Three-index conditions on a few orbitals: H₂BNHNHBH₂, (8e, 8o)

The model geometry is planar C2h, with these bond lengths in Å: B1–N1, B2–N2 1.37; N1–N2 1.40; B1–H1, B2–H5 1.17; B1–H2, B2–H6 1.17; N1–H3, N2–H4 1.01. Angles: N2–N1–B1 126°, H3–N1–B1 124°, H1–B1–N1 118°, H2–B1–N1 119°. Dihedrals: B2–N2–N1–B1 180°, N2–N1–B1–H1 180°. H is the Coulomb Hamiltonian of 8 electrons in the 8 natural orbitals of a ¹Ag CASSCF/cc-pVDZ solution, with 11 inner orbitals (6 ag, 5 bu) kept full. This finite model is defined by its integrals in double precision, and its lower bounds say nothing about the continuum.

Orbitals (C2h labels; main atomic weights; outer means beyond the valence shells):
1 (bu): σ(N–H); N 2p 50%, H3/H4 1s 32%
2 (ag): σ(N–H); N 2p 48%, H3/H4 1s 41%
3 (au): π(N1–N2); N 2p 87%, B 2p 13%
4 (bg): mixed π; N 2p 71%, B 2p 28%
5 (bg): π*(B–N, N–N); B 2p 55%, N 2p 26%, non-valence 19%
6 (au): partly outer N p
7 (ag): σ*(N–H); H3/H4 1s 54%, N 2p 30%
8 (bu): σ*(N–H); H3/H4 1s 61%, N 2p 18%

The determinant Φ with occupations |22220000⟩ lies at −161.7857 hartree. E is H's lowest singlet eigenvalue, in millihartree (mEh) from there, and −E will be called the correlation energy. On which orbitals must T1 and T2′ be imposed to mend the DQG lower bound?

Energy bounds are rounded outwards (lower ones down, upper ones up). The gaps and percentages that follow come from the printed numbers.

⟨H⟩ is linear in the one- and two-electron density matrices (the moments), so its minimum under conditions that every state obeys is a lower bound, here certified in interval arithmetic. The minimizing moments are called the optimum. With annihilators a, occupations n = a†a and their total N, ⟨B†B⟩ ≥ 0 for any linear combination B of monomials aa (D), a†a† (Q) or a†a (G). For aaa (T1) or a†aa (T2), the three-electron terms cancel in ⟨B†B + BB†⟩ ≥ 0. T2′ is ⟨B†B + CC†⟩ ≥ 0, where C is of type a†aa and B adds single annihilators to it. The moments are spin-invariant, and obey the sum rules ⟨X(N − 8)⟩ = ⟨XS_z⟩ = 0 for X = 1 or a†a.

Full CI (468 ¹Ag functions) gives a state Ψ with the leading weights |22220000⟩ 0.953, |22111100⟩ 0.010, |11220011⟩ 0.0070, |22202000⟩ 0.0050, |22200200⟩ 0.0025, |22022000⟩ 0.0021 and occupations 1.980, 1.979, 1.976, 1.968, 0.031, 0.024, 0.020, 0.020. Ψ proves E ≤ −88.4461 and is numerically exact, so a lower bound's gap to that is its own slack. DQG gives E ≥ −91.70 in 0.3 s, a gap of 3.2539 mEh, or 3.7% of the correlation energy.

Restricted to k orbitals, T1 and T2′ are matrices with one row for each operator, or k(2k² − k + 1) spin-adapted rows. The DQG optimum, with (uncertified) occupations 1.979, 1.978, 1.975, 1.965, 0.034, 0.025, 0.021, 0.022, violates them by over 10⁻⁵ on 0 of the 28 pairs, 5 of the 56 triples and 28 of the 70 quadruples of orbitals. An eigenvalue is the least value of a condition's mean square over B with coefficients of norm 1. Each line below adds the conditions on one of the most violated sets to DQG, or on all sets of a size at once, as separate matrices.
orbitals | rows | lowest eigenvalue | E ≥ | DQG gap closed
{2,7,8} | 48 | −0.00019 | −91.70 | 0%
{3,5,6} | 48 | −0.00014 | −91.70 | 0%
{3,4,6} | 48 | −0.00011 | −91.70 | 0%
{1,2,7,8} | 116 | −0.0014 | −91.55 | 4.6%
{3,4,5,6} | 116 | −0.0013 | −91.59 | 3.4%
{1,2,5,6} | 116 | −0.00044 | −91.70 | 0%
{1,4,5,8} | 116 | −0.00027 | −91.70 | 0%
all pairs | 392 | – | −91.70 | 0%
all triples | 2688 | – | −91.69 | 0.3%
all quadruples | 8120 | – | −91.50 | 6.1%

Now grow the best of those quadruples, 1, 2 [σ(N–H)] and 7, 8 [σ*(N–H)], by adding each time the orbital that exposes the lowest eigenvalue. The DQG optimum violates T1 on the set. Take B₁ = a₈↑a₁↓a₁↑, B₂ = a₇↑a₂↓a₁↑ and B₃ = a₇↑a₂↑a₁↓ (braces are anticommutators).
rounded mean of | Ψ | DQG
{B₁†, B₁} = n₁↑n₁↓n₈↑ + (1−n₁↑)(1−n₁↓)(1−n₈↑) = 1 − n₁↑ − n₁↓ − n₈↑ + n₁↑n₁↓ + n₁↑n₈↑ + n₁↓n₈↑ | 0.0046 | 0.0034
{B₂†, B₂} = n₁↑n₂↓n₇↑ + (1−n₁↑)(1−n₂↓)(1−n₇↑) | 0.0057 | 0.0033
{B₃†, B₃} = n₁↓n₂↑n₇↑ + (1−n₁↓)(1−n₂↑)(1−n₇↑) | 0.0046 | 0.0032
{B₁†, B₂} = [n₁↑ + (1−n₁↑)]a†₁↓a†₈↑a₇↑a₂↓ = a†₁↓a†₈↑a₇↑a₂↓ | 0.0038 | 0.0035
{B₁†, B₃} = −[n₁↓ + (1−n₁↓)]a†₁↑a†₈↑a₇↑a₂↑ = −a†₁↑a†₈↑a₇↑a₂↑ | −0.0043 | −0.0033
{B₂†, B₃} = [n₇↑ + (1−n₇↑)]a†₁↑a†₂↓a₂↑a₁↓ = a†₁↑a†₂↓a₂↑a₁↓ | −0.0036 | −0.0019
For B = 2B₁ − B₂ + B₃, the last column gives ⟨B†B + BB†⟩ = 4×0.0034 + 0.0033 + 0.0032 − 4×0.0035 − 4×0.0033 + 2×0.0019 = −0.0033, against 0.0035 in Ψ.
The DQG optimum violates T2′ on the set. Take B₁ = a†₁↓a₈↑a₁↑, B₂ = a†₂↓a₈↑a₂↑ and B₃ = a†₁↓a₇↑a₂↑.
rounded mean of | Ψ | DQG
{B₁†, B₁} = n₁↑(1−n₁↓)n₈↑ + (1−n₁↑)n₁↓(1−n₈↑) = n₁↓ − n₁↑n₁↓ + n₁↑n₈↑ − n₁↓n₈↑ | 0.0048 | 0.0035
{B₂†, B₂} = n₂↑(1−n₂↓)n₈↑ + (1−n₂↑)n₂↓(1−n₈↑) | 0.0059 | 0.0034
{B₃†, B₃} = (1−n₁↓)n₂↑n₇↑ + n₁↓(1−n₂↑)(1−n₇↑) | 0.0048 | 0.0031
{B₁†, B₂} = [n₈↑ + (1−n₈↑)]a†₁↑a†₂↓a₂↑a₁↓ = a†₁↑a†₂↓a₂↑a₁↓ | −0.0036 | −0.0019
{B₁†, B₃} = [(1−n₁↓) + n₁↓]a†₁↑a†₈↑a₇↑a₂↑ = a†₁↑a†₈↑a₇↑a₂↑ | 0.0043 | 0.0033
{B₂†, B₃} = −[n₂↑ + (1−n₂↑)]a†₁↓a†₈↑a₇↑a₂↓ = −a†₁↓a†₈↑a₇↑a₂↓ | −0.0038 | −0.0035
For B = B₁ − B₂ − 2B₃, the last column gives ⟨B†B + BB†⟩ = 0.0035 + 0.0034 + 4×0.0031 + 2×0.0019 − 4×0.0033 − 4×0.0035 = −0.0041, against 0.0047 in Ψ. With 116 rows on {1,2,7,8} (0.5 s), E ≥ −91.55: 4.6% of the DQG gap is closed.

Adding orbital 3, 4, 5 or 6 would expose an eigenvalue of −0.00041, −0.00047, −0.00035 or −0.00024, so 4 [mixed π] is next. The previous optimum violates T1 on the enlarged set. Take B₁ = a₇↑a₄↓a₄↑, B₂ = a₇↑a₁↓a₁↑ and B₃ = a₈↑a₂↑a₁↓, with {B₁†, B₃} = 0.
rounded mean of | Ψ | optimum
{B₁†, B₁} = n₄↑n₄↓n₇↑ + (1−n₄↑)(1−n₄↓)(1−n₇↑) = 1 − n₄↑ − n₄↓ − n₇↑ + n₄↑n₄↓ + n₄↑n₇↑ + n₄↓n₇↑ | 0.016149 | 0.016670
{B₂†, B₂} = n₁↑n₁↓n₇↑ + (1−n₁↑)(1−n₁↓)(1−n₇↑) | 0.005712 | 0.004820
{B₃†, B₃} = n₁↓n₂↑n₈↑ + (1−n₁↓)(1−n₂↑)(1−n₈↑) | 0.005592 | 0.004801
{B₁†, B₂} = [n₇↑ + (1−n₇↑)]a†₄↑a†₄↓a₁↓a₁↑ = a†₄↑a†₄↓a₁↓a₁↑ | 0.000981 | 0.001336
{B₂†, B₃} = −[n₁↓ + (1−n₁↓)]a†₁↑a†₇↑a₈↑a₂↑ = −a†₁↑a†₇↑a₈↑a₂↑ | −0.005379 | −0.004787
For B = B₁ − 9B₂ − 9B₃, the last column gives ⟨B†B + BB†⟩ = 0.016670 + 81×0.004820 + 81×0.004801 − 18×0.001336 − 162×0.004787 = −0.003571, against 0.042717 in Ψ.
The previous optimum violates T2′ on the enlarged set. Take B₁ = a†₄↓a₇↑a₂↑ and B₂ = a†₄↓a₈↑a₁↑.
rounded mean of | Ψ | optimum
{B₁†, B₁} = n₂↑(1−n₄↓)n₇↑ + (1−n₂↑)n₄↓(1−n₇↑) = n₄↓ − n₂↑n₄↓ + n₂↑n₇↑ − n₄↓n₇↑ | 0.00479 | 0.00503
{B₂†, B₂} = n₁↑(1−n₄↓)n₈↑ + (1−n₁↑)n₄↓(1−n₈↑) | 0.00438 | 0.00232
{B₁†, B₂} = [(1−n₄↓) + n₄↓]a†₂↑a†₇↑a₈↑a₁↑ = a†₂↑a†₇↑a₈↑a₁↑ | 0.00433 | 0.00382
In the last column the cross term's size exceeds the Cauchy–Schwarz limit √(0.00503×0.00232) = 0.00342. For B = 2B₁ − 3B₂, ⟨B†B + BB†⟩ = 4×0.00503 + 9×0.00232 − 12×0.00382 = −0.00484, against 0.00662 in Ψ. With 230 rows on {1,2,4,7,8} (0.6 s), E ≥ −91.54: 4.9% of the DQG gap is closed.

Adding orbital 3, 5 or 6 would expose an eigenvalue of −0.0017, −0.0012 or −0.0011, so 3 [π(N1–N2)] is next. The previous optimum violates T1 on the enlarged set. Take B₁ = a₈↑a₇↑a₄↓, B₂ = a₈↑a₃↓a₁↑ and B₃ = a₇↑a₃↓a₂↑.
rounded mean of | Ψ | optimum
{B₁†, B₁} = n₄↓n₇↑n₈↑ + (1−n₄↓)(1−n₇↑)(1−n₈↑) = 1 − n₄↓ − n₇↑ − n₈↑ + n₄↓n₇↑ + n₄↓n₈↑ + n₇↑n₈↑ | 0.01368 | 0.01629
{B₂†, B₂} = n₁↑n₃↓n₈↑ + (1−n₁↑)(1−n₃↓)(1−n₈↑) | 0.00507 | 0.00405
{B₃†, B₃} = n₂↑n₃↓n₇↑ + (1−n₂↑)(1−n₃↓)(1−n₇↑) | 0.00452 | 0.00366
{B₁†, B₂} = [n₈↑ + (1−n₈↑)]a†₄↓a†₇↑a₃↓a₁↑ = a†₄↓a†₇↑a₃↓a₁↑ | −0.00003 | −0.00113
{B₁†, B₃} = −[n₇↑ + (1−n₇↑)]a†₄↓a†₈↑a₃↓a₂↑ = −a†₄↓a†₈↑a₃↓a₂↑ | 0.00000 | 0.00128
{B₂†, B₃} = [n₃↓ + (1−n₃↓)]a†₁↑a†₈↑a₇↑a₂↑ = a†₁↑a†₈↑a₇↑a₂↑ | 0.00433 | 0.00379
For B = B₁ + 5B₂ − 5B₃, the last column gives ⟨B†B + BB†⟩ = 0.01629 + 25×0.00405 + 25×0.00366 − 10×0.00113 − 10×0.00128 − 50×0.00379 = −0.00456, against 0.03663 in Ψ.
The previous optimum violates T2′ on the enlarged set. Take B₁ = a†₃↑a₈↑a₂↑ and B₂ = a†₃↑a₇↑a₁↑.
rounded mean of | Ψ | optimum
{B₁†, B₁} = n₂↑(1−n₃↑)n₈↑ + (1−n₂↑)n₃↑(1−n₈↑) = n₃↑ − n₂↑n₃↑ + n₂↑n₈↑ − n₃↑n₈↑ | 0.00605 | 0.00497
{B₂†, B₂} = n₁↑(1−n₃↑)n₇↑ + (1−n₁↑)n₃↑(1−n₇↑) | 0.00571 | 0.00438
{B₁†, B₂} = [(1−n₃↑) + n₃↑]a†₂↑a†₈↑a₇↑a₁↑ = a†₂↑a†₈↑a₇↑a₁↑ | 0.00538 | 0.00474
In the last column the cross term's size exceeds the Cauchy–Schwarz limit √(0.00497×0.00438) = 0.00467. For B = B₁ − B₂, ⟨B†B + BB†⟩ = 0.00497 + 0.00438 − 2×0.00474 = −0.00013, against 0.00100 in Ψ. With 402 rows on {1,2,3,4,7,8} (0.8 s), E ≥ −91.04: 20% of the DQG gap is closed.

Adding orbital 5 or 6 would expose an eigenvalue of −0.0023 or −0.0019, so 5 [π*(B–N, N–N)] is next. With 644 rows on {1,2,3,4,5,7,8} (1.1 s), E ≥ −90.60: 34% of the DQG gap is closed.

Orbital 6 [partly outer N p] comes last. With 968 rows on {1,2,3,4,5,6,7,8} (2.5 s), E ≥ −88.6266: 94% of the DQG gap is closed, and 0.1805 mEh (0.20% of the correlation energy) is left.

Leaving one orbital out loses part of the full gain, from DQG to T1 and T2′ on all orbitals:
orbital | occupation in Ψ | E ≥ | share of the full gain lost
1 [σ(N–H)] | 1.980 | −91.05 | 79%
2 [σ(N–H)] | 1.979 | −90.93 | 75%
3 [π(N1–N2)] | 1.976 | −90.75 | 69%
4 [mixed π] | 1.968 | −90.72 | 68%
5 [π*(B–N, N–N)] | 0.031 | −90.74 | 69%
6 [partly outer N p] | 0.024 | −90.60 | 64%
7 [σ*(N–H)] | 0.020 | −90.98 | 77%
8 [σ*(N–H)] | 0.020 | −91.05 | 79%